Temple's inequality for the spin-3/2 XXZ model on an open chain of three sites

The bonds ⟨ij⟩ are 1–2, 2–3. H = Σ J [SᵢˣSⱼˣ + SᵢʸSⱼʸ + Δ SᵢᶻSⱼᶻ], in the sector whose total Sᶻ is N below its maximum. Enclose the lowest eigenvalue E₀ for
  (a) N = 4; J = 4; Δ = −2
  (b) N = 4; J = 4; Δ = 0

Bounds on energies and overlaps are rounded outwards (lower ones down, upper ones up). Percentages come from the rounded numbers as printed.

(a) Turn site 2 by π about z, which reverses the sign of the transverse terms (Marshall). Label each site by its number m of steps down from Sᶻ = 3/2, and write each coefficient as ψ times the root of the product of the binomial coefficients C(3, m). No off-diagonal element is positive, so by Perron–Frobenius some ground state is nonnegative and has every symmetry. Up to the site permutation (1 3), the amplitudes (with their weights) are ψ₁ on 310 (6), ψ₂ on 301 (6), ψ₃ on 220 (18), ψ₄ on 211 (54), ψ₅ on 202 (9), ψ₆ on 130 (6), ψ₇ on 121 (27). The weight w counts the configurations that share an amplitude, times that product. H is symmetric for the squared norm Σ wψ², and ⟨H⟩ = Σ wψ(Hψ)/Σ wψ². On the amplitudes, H acts as
  (Hψ)₁ = −6ψ₂ − 12ψ₃
  (Hψ)₂ = −6ψ₁ + 12ψ₂ − 18ψ₄
  (Hψ)₃ = −4ψ₁ + 4ψ₃ − 12ψ₄ − 4ψ₆
  (Hψ)₄ = −2ψ₂ − 4ψ₃ − 4ψ₅ − 8ψ₇
  (Hψ)₅ = −24ψ₄ + 12ψ₅
  (Hψ)₆ = −12ψ₃ + 24ψ₆ − 18ψ₇
  (Hψ)₇ = −16ψ₄ − 4ψ₆ + 4ψ₇

Delete row and column 4. What is left maps (2, 1, 1, 1, 1, 1) to (−18, 0, −8, 12, −6, 0), so none of its levels is below the smallest entry-by-entry ratio of the second vector to the first (Barta). By interlacing, the second level of these equations is at least β = −9. Then ⟨(H − E₀)(H − β)⟩ ≥ 0 gives E₀ ≥ ⟨H⟩ − σ²/(β − ⟨H⟩), for a state of variance σ² with ⟨H⟩ < β (Temple), while E₀ ≤ ⟨H⟩.

ψ = (4, 3, 4, 4, 3, 3, 4) has Hψ = (−66, −60, −60, −66, −60, −48, −60), and
  ⟨ψ|ψ⟩ = 96 + 54 + 288 + 864 + 81 + 54 + 432 = 1869
  ⟨ψ|Hψ⟩ = −1584 − 1080 − 4320 − 14256 − 1620 − 864 − 6480 = −30204
  ⟨Hψ|Hψ⟩ = 26136 + 21600 + 64800 + 235224 + 32400 + 13824 + 97200 = 491184
So ⟨H⟩ = −30204/1869 ≤ −16.1605 and σ² = 491184/1869 − (30204/1869)² ≈ 1.6436. In terms of the three sums, Temple's bound is (β⟨ψ|Hψ⟩ − ⟨Hψ|Hψ⟩)/(β⟨ψ|ψ⟩ − ⟨ψ|Hψ⟩), so E₀ ≥ [−9·(−30204) − 491184]/[−9·1869 + 30204] ≥ −16.3901.

ψ = (13, 11, 12, 13, 11, 9, 12) has Hψ = (−210, −180, −196, −210, −180, −144, −196), and
  ⟨ψ|ψ⟩ = 1014 + 726 + 2592 + 9126 + 1089 + 486 + 3888 = 18921
  ⟨ψ|Hψ⟩ = −16380 − 11880 − 42336 − 147420 − 17820 − 7776 − 63504 = −307116
  ⟨Hψ|Hψ⟩ = 264600 + 194400 + 691488 + 2381400 + 291600 + 124416 + 1037232 = 4985136
So ⟨H⟩ = −307116/18921 ≤ −16.2314 and σ² = 4985136/18921 − (307116/18921)² ≈ 0.0098. Then E₀ ≥ [−9·(−307116) − 4985136]/[−9·18921 + 307116] ≥ −16.2329. This state's squared overlap with the ground state is at least (β − ⟨H⟩)/(β − E₀) (Eckart), and so by the lower bound at least 0.999.

Hence −16.2329 ≤ E₀ ≤ −16.2314, a gap of 0.0092% of the trial energy's depth below the best unsymmetrized configuration (at 0). Numerically (uncertified) E₀ ≈ −16.23172, so the lower bound has 79% of the slack.

(b) Now
  (Hψ)₁ = −6ψ₂ − 12ψ₃
  (Hψ)₂ = −6ψ₁ − 18ψ₄
  (Hψ)₃ = −4ψ₁ − 12ψ₄ − 4ψ₆
  (Hψ)₄ = −2ψ₂ − 4ψ₃ − 4ψ₅ − 8ψ₇
  (Hψ)₅ = −24ψ₄
  (Hψ)₆ = −12ψ₃ − 18ψ₇
  (Hψ)₇ = −16ψ₄ − 4ψ₆

Delete row and column 4. What is left maps (3, 2, 2, 1, 3, 1) to (−36, −18, −24, 0, −42, −12), so β = −14.

ψ = (2, 2, 2, 2, 2, 3, 2) has Hψ = (−36, −48, −44, −36, −48, −60, −44), and
  ⟨ψ|ψ⟩ = 24 + 24 + 72 + 216 + 36 + 54 + 108 = 534
  ⟨ψ|Hψ⟩ = −432 − 576 − 1584 − 3888 − 864 − 1080 − 2376 = −10800
  ⟨Hψ|Hψ⟩ = 7776 + 13824 + 34848 + 69984 + 20736 + 21600 + 52272 = 221040
So ⟨H⟩ = −10800/534 = −1800/89 ≤ −20.2247 and σ² = 221040/534 − (10800/534)² ≈ 4.8933. Then E₀ ≥ [−14·(−10800) − 221040]/[−14·534 + 10800] = −5820/277 ≥ −21.0109.

ψ = (10, 12, 11, 10, 12, 16, 11) has Hψ = (−204, −240, −224, −204, −240, −330, −224), and
  ⟨ψ|ψ⟩ = 600 + 864 + 2178 + 5400 + 1296 + 1536 + 3267 = 15141
  ⟨ψ|Hψ⟩ = −12240 − 17280 − 44352 − 110160 − 25920 − 31680 − 66528 = −308160
  ⟨Hψ|Hψ⟩ = 249696 + 345600 + 903168 + 2247264 + 518400 + 653400 + 1354752 = 6272280
So ⟨H⟩ = −308160/15141 ≤ −20.3526 and σ² = 6272280/15141 − (308160/15141)² ≈ 0.0262. Then E₀ ≥ [−14·(−308160) − 6272280]/[−14·15141 + 308160] ≥ −20.3569. This state's squared overlap with the ground state is at least 0.999.

Hence −20.3569 ≤ E₀ ≤ −20.3526, a gap of 0.021% of the trial energy's depth below the best unsymmetrized configuration (at 0). Numerically E₀ ≈ −20.35412, so the lower bound has 65% of the slack.